²³Na in Elliott's model with pairing: Casimir bounds

²³Na is modelled as three protons and four neutrons in the sd shell, a finite basis of six oscillator orbitals, outside ¹⁶O. In MeV,
H = −0.02 Q·Q − 0.2 P,
where Q = Σ √(16π/5) r²Y₂ is Elliott's quadrupole operator within the shell (oscillator length 1), and P is isovector pairing, which has the eigenvalue 6 on one fully coherent L = S = 0 pair. Bound the ground-state energy E.

After allowing for any numerical error, bounds are rounded outwards (lower ones down, upper ones up). Gaps come from the printed numbers.

E is at least the sum of the terms' separate minima, which group theory bounds. Q·Q = 4C − 3L(L + 1) ≤ 4C, with the SU(3) Casimir C = λ² + μ² + λμ + 3λ + 3μ. The orbital symmetry is a Young diagram of 7 boxes, with at most four columns (for the four spin–isospin states). Its greatest C comes from giving its rows to orbitals (n_z, n_x, n_y) in an extreme order, with λ = Σ(n_z − n_x) and μ = Σ(n_x − n_y). For [4 3],
4·(2,0,0) + 3·(1,1,0) = (11, 3, 0), so (λ, μ) = (8, 3) and C = 130.
The best eight of the ten diagrams are:
diagram | quanta | (λ, μ) | C | −0.08 C
[4 3] | (11, 3, 0) | (8, 3) | 130 | −10.4
[4 2 1] | 4·(2,0,0) + 2·(1,1,0) + (1,0,1) = (11, 2, 1) | (9, 1) | 121 | −9.68
[3 3 1] | 3·(2,0,0) + 3·(1,1,0) + (1,0,1) = (10, 3, 1) | (7, 2) | 94 | −7.52
[4 1 1 1] | 4·(2,0,0) + (1,1,0) + (1,0,1) + (0,2,0) = (10, 3, 1) | (7, 2) | 94 | −7.52
[3 2 2] | 3·(2,0,0) + 2·(1,1,0) + 2·(1,0,1) = (10, 2, 2) | (8, 0) | 88 | −7.04
[3 2 1 1] | 3·(2,0,0) + 2·(1,1,0) + (1,0,1) + (0,2,0) = (9, 4, 1) | (5, 3) | 73 | −5.84
[2 2 2 1] | 2·(2,0,0) + 2·(1,1,0) + 2·(0,2,0) + (1,0,1) = (7, 6, 1) | (1, 5) | 49 | −3.92
[3 1 1 1 1] | 3·(2,0,0) + (1,1,0) + (1,0,1) + (0,2,0) + (0,1,1) = (8, 4, 2) | (4, 2) | 46 | −3.68

The SO(5) quasi-spin Casimir gives P = (7 − v)(23 − v)/8 + [t(t + 1) − T(T + 1)]/2, when v nucleons of isospin t are unpaired. For T ≥ 1/2, its greatest values are 33/2 at (v, t, T) = (1, 1/2, 1/2), 15 at (1, 1/2, 3/2), 25/2 at (1, 1/2, 5/2), 23/2 at (3, 3/2, 1/2) and 10 at (3, 1/2, 1/2). Together, E ≥ −10.4 − 0.2·(33/2) = −13.7 MeV.

The density-matrix conditions DQG (⟨O†O⟩ ≥ 0 for O quadratic in the nucleon operators) and T1, T2 (⟨O†O + OO†⟩ ≥ 0 for cubic O), averaged over isospin with ⟨T²⟩ ≥ 3/4, treat the terms together. The caps Q·Q ≤ 520 and P ≤ 33/2 can be added to them. Gaps to the best upper bound are shares of the quadrupole energy's cap, 10.4 MeV, and the relaxations' means are uncertified.
method | bound | gap | ⟨Q·Q⟩ | ⟨P⟩ | time
separate minima | ≥ −13.70 | 18% | – | – | –
DQG | ≥ −16.15 | 42% | 615.99 | 19.12 | 70 ms
DQG, caps | ≥ −13.70 | 18% | 520.00 | 16.50 | 60 ms
DQG, T1, T2 | ≥ −14.00 | 21% | 567.51 | 13.23 | 0.7 s
DQG, T1, T2, caps | ≥ −13.65 | 18% | 520.00 | 16.21 | 0.9 s
Hartree–Fock | ≤ −10.01 | – | 455.65 | 4.49 | 0.1 s
diagonalization | ≤ −11.79 | – | 505.58 | 8.42 | 0.4 s

The DQG optimum exceeds Q·Q's cap by 95.99 and P's cap by 2.62. Adding one cap alone raises its bound to −14.36 for Q·Q and −15.79 for P. With T1 and T2, the optimum exceeds Q·Q's cap by 47.51. In the best trial state, the terms fall short of their caps by 0.02·(520 − 505.58) ≈ 0.29 MeV (Q·Q) and 0.2·(16.5 − 8.42) ≈ 1.62 MeV (P). In all, −13.65 ≤ E ≤ −11.79 MeV, with the lower bound from the row for DQG, T1, T2 and caps, whose own certificate isn't printed. Since no other term can pass its cap, the ground state has ⟨Q·Q⟩ ≥ (11.79 − 0.2·(33/2))/0.02 ≥ 424.